Ground state of a quantum graph with two independent loops and six Dirichlet ends

The wires are AF, BC, BE, DF, EH, FG, CO, GO, HO of length 1; AB, BD, CG, HI, AO, DO, EO of length 2. On each, the Hamiltonian is −d²/dx². At an end marked O, ψ = 0. At the vertices A to I, ψ is continuous and its outgoing slopes add up to zero. Bound the lowest level λ₁.

Bounds are rounded outwards (lower ones down, upper ones up), and the tabulated energies are rounded up. Gaps come from the printed bounds.

The total length is 23, and cutting HI would isolate a part from O, so rearrangement onto an interval with one free end gives λ₁ ≥ π²/2116 ≥ 0.00466.

The torsion function w solves −w″ = 1. Its vertex values, named after the vertices, obey Σ(own − neighbour's)/ℓ = Σℓ/2, summed over a vertex's wires, of lengths ℓ:

4A − B − 2F = 5
−A + 6B − 2C − D − 2E = 6
−2B + 5C − G = 4
−B + 4D − 2F = 5
−2B + 5E − 2H = 4
−2A − 2D + 6F − 2G = 3
−C − 2F + 5G = 4
−2E + 5H − I = 4
−H + I = 2

So (A, B, C, D, E, F, G, H, I) = (1706, 1792, 1216, 1706, 1470, 1696, 1184, 1227, 1883)/328.

wire | ℓ | w, with x from the first end | maximum | ∫w | ∫w²
AB | 2 | 853/164 + 371x/328 − x²/2 | 5.841 at x = 371/328 | 11.33 | 64.255
AF | 1 | 853/164 + 77x/164 − x²/2 | 5.311 at x = 77/164 | 5.27 | 27.767
BC | 1 | 224/41 − 103x/82 − x²/2 | 224/41 at B | 4.67 | 22.055
BD | 2 | 224/41 + 285x/328 − x²/2 | 5.841 at x = 285/328 | 11.33 | 64.255
BE | 1 | 224/41 − 79x/164 − x²/2 | 224/41 at B | 5.06 | 25.644
CG | 2 | 152/41 + 39x/41 − x²/2 | 4.160 at x = 39/41 | 7.98 | 31.916
DF | 1 | 853/164 + 77x/164 − x²/2 | 5.311 at x = 77/164 | 5.27 | 27.767
EH | 1 | 735/164 − 79x/328 − x²/2 | 4.482 at E | 4.19 | 17.642
FG | 1 | 212/41 − 87x/82 − x²/2 | 212/41 at F | 4.47 | 20.217
HI | 2 | 1227/328 + 2x − x²/2 | 5.741 at I | 10.15 | 52.206
AO | 2 | 853/164 − 525x/328 − x²/2 | 5.201 at A | 5.87 | 21.769
CO | 1 | 152/41 − 263x/82 − x²/2 | 152/41 at C | 1.94 | 4.899
DO | 2 | 853/164 − 525x/328 − x²/2 | 5.201 at D | 5.87 | 21.769
EO | 2 | 735/164 − 407x/328 − x²/2 | 4.482 at E | 5.15 | 16.645
GO | 1 | 148/41 − 255x/82 − x²/2 | 148/41 at G | 1.89 | 4.653
HO | 1 | 1227/328 − 1063x/328 − x²/2 | 3.741 at H | 1.95 | 4.985

For a positive function, the least value of −w″/w is a lower bound (Barta), so λ₁ ≥ 1/max w ≥ 0.1712. As a trial state, w gives λ₁ ≤ ∫w/∫w² ≈ 92.39/428.4, at most 0.2157.

Grounding one more vertex (ψ = 0 there) gives a lowest level of at most λ₂. The new torsion function peaks at 5.290 for A, 35/8 for B, 5.271 for C, 5.290 for D, 4.468 for E, 5.330 for F, 5.505 for G, 5.215 for H and 5.594 for I. With B grounded it has A = 215/76, C = 24/19, D = 215/76, E = 7/4, F = 60/19, G = 44/19, H = 19/8, I = 35/8 and peaks at I, so Barta gives λ₂ ≥ 0.228.

With more digits, the energy of w is 92.389/428.44 ≈ 0.21564, and its variance is 23/428.44 − 0.21564² ≈ 0.0071825. Temple's bound is 0.21564 − 0.0071825/(0.228 − 0.21564), which leaves nothing. Each further step solves −v″ = w and replaces w by v. The table gives its energy and variance, and Temple's bound both with λ₂ ≥ 0.228 and with λ₂ ≥ 0.336, which an exact count of levels proves.

step | upper | variance | lower, with 0.228 | with 0.336 | smaller gap/upper | time so far
1 | 0.2157 | 0.007182 | no bound | 0.1559 | 28% | <1 ms
2 | 0.213432 | 5.25×10⁻⁵ | 0.20982 | 0.21300 | 0.20% | 3 ms
3 | 0.213384 | 1.6×10⁻⁶ | 0.213274 | 0.213370 | 0.0066% | 5 ms
4 | 0.21338169 | 6.94×10⁻⁸ | 0.21337694 | 0.21338112 | 0.00027% | 7 ms